O(8) quantum rotors on the pyrochlore lattice

Each site of the infinite pyrochlore lattice (corner-sharing tetrahedra) has a unit vector n with 8 components, whose squared angular momentum L² has levels l(l + 6). A site has 6 neighbours.
H = ½ Σ L_i² − 5 Σ_⟨ij⟩ n_i·n_j.
Bound the ground-state energy per site, e.

Bounds are rounded outwards (lower ones down, upper ones up). Gaps come from the printed bounds.

Write the coupling as −15n·γn, where the matrix γ has 1/6 on bonds. Then −1 ≤ γ ≤ 1, and dropping L² gives e ≥ −15. Next give each bond the share |γ_ij| of its ends' kinetic energy. Its ground state is rotation invariant, and there it is |γ_ij| times the pendulum L² − 30 cos θ, with cos θ = n_i·n_j, which is tridiagonal on the zonal harmonics C_l, since cos θ C_l = ((l + 6)C_(l+1) + l C_(l−1))/(2l + 6). Its off-diagonal entries are negative, so putting any positive numbers in place of the C_l bounds it by the least ratio of a row's value to its C_l. Successive ratios C_l/C_(l−1) = 0.359, 0.28, 0.223, 0.185, 0.208, 1, 1, … give at least −10.8. The shares add up to ½ per site, so e ≥ −5.400.

Completing a square gives L_i² ≥ div F_i − F_i² for any tangent field F_i. For a matrix B = b(γ), let F_i be the part of (Bn)_i tangent to the sphere, and s = n_i·(Bn)_i. Then L_i² ≥ 7(B_ii − s) + s² − (Bn)_i², and s² − 7s ≥ −49/4. What is left of H is a quadratic form in unit vectors, which its extreme eigenvalue bounds, so
e ≥ (7/2) tr b − 49/8 − ½ max(b² + 30γ),
with the trace taken per site and the maximum over −1 ≤ γ ≤ 1. Closed walks give tr γ² = 6/6² = 1/6, tr γ³ = 12/6³ = 1/18, tr γ⁴ = 78/6⁴, tr γ⁵ = 300/6⁵ and tr γ⁶ = 1512/6⁶, while tr γ = 0.
b = 5.15 − 2.91γ has tr b = 5.15 and b² + 30γ = 26.5225 + 0.027γ + 8.4681γ² ≤ 35.018, so e ≥ −5.609.
b = 5.54 − 3.01γ − 1.54γ² has tr b ≈ 5.28333 and b² + 30γ = 30.6916 − 3.3508γ − 8.0031γ² + 9.2708γ³ + 2.3716γ⁴ ≤ 30.987, so e ≥ −3.127.
b = 5.54 − 2.78γ − 1.22γ² − 0.69γ³ has tr b ≈ 5.29833 and b² + 30γ = 30.6916 − 0.8024γ − 5.7892γ² − 0.862γ³ + 5.3248γ⁴ + 1.6836γ⁵ + 0.4761γ⁶ ≤ 30.723, so e ≥ −2.943.
The spherical model's b = √(30 − 30γ) has tr b ≥ 5.3128 by Gauss quadrature, so e ≥ −2.531, which is the spin-wave energy less 49/8, but for rounding and the error of that quadrature.

From above, independent rotors with |ψ|² = exp(κ cos θ) have ⟨cos θ⟩ = m(κ) = I₄(κ)/I₃(κ) and energy (7/8)κm − 15m². At κ = 6.8, m = 0.5901 and e ≤ −1.712. The bound from a Jastrow state, |ψ|² = exp(−0.2 × potential energy), is only −0.896. Let |ψ|² be the distribution of the directions of Gaussian vectors, each component with covariance R = (30 + 0.91 − 30γ)^(−1/2), plus 0.054 in every entry. Their correlation ρ ≥ 0.32186 across bonds gives ⟨n_i·n_j⟩ = (1225π/4096)ρ ₂F₁(½, ½; 5; ρ²) ≥ 0.30400. The kinetic energy is ⅛ of the Fisher information under rotations, which forgetting the lengths can't raise. So it is at most 7(R_ii (R⁻¹)_ii − 1) ≤ 2.7157, and e ≤ 2.7157 − 15 × 0.30400 ≤ −1.844.

The table collects the lower bounds, by the degree of b. Gaps to −1.844 are relative to the best trial state's |e|, 1.844.
method | e ≥ | gap | seconds
single bonds | −5.400 | 193% | –
degree 1 | −5.609 | 204% | 0.004
degree 2 | −3.127 | 70% | 0.008
degree 3 | −2.943 | 60% | 0.008
degree 5 | −2.624 | 42% | 0.02
degree 8 | −2.548 | 38% | 0.1
square root | −2.531 | 37% | 0.1
So −2.531 ≤ e ≤ −1.844. Second-order perturbation theory gives −(3 × 25)/56 ≈ −1.339, above a trial state. Spin waves give −15 + 7/2 × 5.313 ≈ 3.60, above a trial state.

With the coupling scaled, and the better lower bound's gap relative to the size of the upper bound:
factor | e ≥ (bonds) | e ≥ (square root) | e ≤ | state | gap
1/8 | −0.1240 | −0.0252 | −0.0206 | Jastrow | 22%
1/4 | −0.4803 | −0.1061 | −0.0804 | Gaussian | 32%
1/2 | −1.715 | −0.472 | −0.350 | Gaussian | 35%
2 | −14.87 | −9.83 | −8.69 | product | 13%
4 | −36.99 | −28.94 | −27.41 | product | 5.6%
16 | −189.96 | −171.75 | −169.03 | product | 1.6%